Two-mode Dicke model of 50 qubits with a direct dipole coupling

N = 50 qubits with Pauli matrices X, Y, Z couple to two untruncated modes through q = a + a†, q′ = b + b† and y = ΣXᵢ/√N. In units of a's quantum,
H = a†a + 2.25b†b + 0.25ΣZᵢ + 0.6qy + 0.4q′y − 0.25y².
Enclose the ground energy E over all spin sectors, and ⟨q²⟩.

Bounds are rounded outwards (lower ones down, upper ones up), and product states' energies are rounded up. Gaps come from the printed numbers.

With |A|² = A†A, a†a = |a − a†|²/4 + q²/4 − 1/2, so the commuting coordinates x = (q, q′, y) have the potential xᵀKx/4, with K = [1, 0, 1.2; 0, 2.25, 0.8; 1.2, 0.8, −1]. The qubits' splitting is Δ = 0.5. If their total spin were an oscillator (Holstein–Primakoff), the squared frequencies would be the eigenvalues of diag(1, 2.25, 0.5)(K + diag(0, 0, 0.5)), so z³ − 5.8125z² + 2.106875z + 5.630625 = 0 and z ≈ −0.778, 1.39, 5.20. A negative root means that ⟨X⟩ = 0 is unstable at large N, so there is no estimate. A product state with ⟨X⟩ = 0.983, and each mode in its best Gaussian state, gives E ≤ −35.21100. Ritz's method on 19065 permutation-symmetric states about it gives E ≤ −35.21562, a gain of C ≈ 0.00462.

From below, subtract |A|²/4 for one operator A on each mode and each qubit, as if the ground state were a Gaussian in x.
For a: A = (a − a†) + 0.9975q − 0.0005q′ + 1.1968y. Its commutator leaves (0.9975 − 1)/2 = −0.00125.
For b: A = 1.5(b − b†) − 0.0007q + 1.4998q′ + 0.5325y. Its commutator leaves (2.2497 − 2.25)/2 = −0.00015.
For a qubit: A = −icY + 1.6507(X − y/√50) + (0.0704q + 0.0209q′ + 0.0932y)/√50. Its own X has the weight 1.6507 + (0.0932 − 1.6507)/50 = 1.61955, so c = 0.5/1.61955 ≈ 0.308728 makes the commutator supply 0.25Z. In the sum over the group, Σ(X − y/√N)² = N − y² and its cross terms cancel, so the group costs 50(c² + 1.6507²)/4 ≤ 35.25155.
Let W's rows be the linear forms in x that end each A. What is left of K is
K + diag(0, 0, 1.6507²) − WᵀW = [0.0000371, 0.00007725, 0.00000347; 0.00007725, 0.0001629, 0.00000702; 0.00000347, 0.00000702, 0.00023776].
That is positive semidefinite, with the nonzero pivots 3.7e-5, 2.0e-6, 2.4e-4, so E ≥ −0.00125 − 0.00015 − 35.25155 = −35.25295.

With more digits, and with parts of W left out:
restriction | lower bound | gap/C | time
no x in the modes' A (adiabatic) | −36.838 | 351 | 20 ms
W diagonal | −36.782 | 339 | 10 ms
no q or q′ in the qubits' A | −35.250 | 7.4 | 20 ms
no y in the modes' A | −35.786 | 123 | 20 ms
no restriction | −35.24851 | 7.1 | 10 ms

Re-optimized squares give H + 0.01q² ≥ −34.57107 and H − 0.01q² ≥ −35.98289. Subtracting E ≤ −35.21562 and dividing shows 64.455 ≤ ⟨q²⟩ ≤ 76.727 in the ground state, where a's vacuum has 1.

With one thing changed, and C taken afresh in each row:
change | product state's ⟨X⟩ | its energy | oscillator estimate | E | gap/C
mode–qubit couplings × 0.25 | 0.888 | −16.7200 | unstable | [−16.7830, −16.7263] | 9.0
× 0.5 | 0.935 | −20.1034 | unstable | [−20.1601, −20.1108] | 6.7
× 0.75 | 0.967 | −26.2274 | unstable | [−26.2747, −26.2339] | 6.3
× 1.5 | 0.995 | −61.6424 | unstable | [−61.6663, −61.6450] | 8.2
× 2 | 0.998 | −99.11890 | unstable | [−99.13403, −99.11982] | 15
each N × 4 | 0.983 | −140.8187 | unstable | [−140.8554, −140.8232] | 7.2
each N × 20 | 0.983 | −704.0599 | unstable | [−704.0966, −704.0644] | 7.2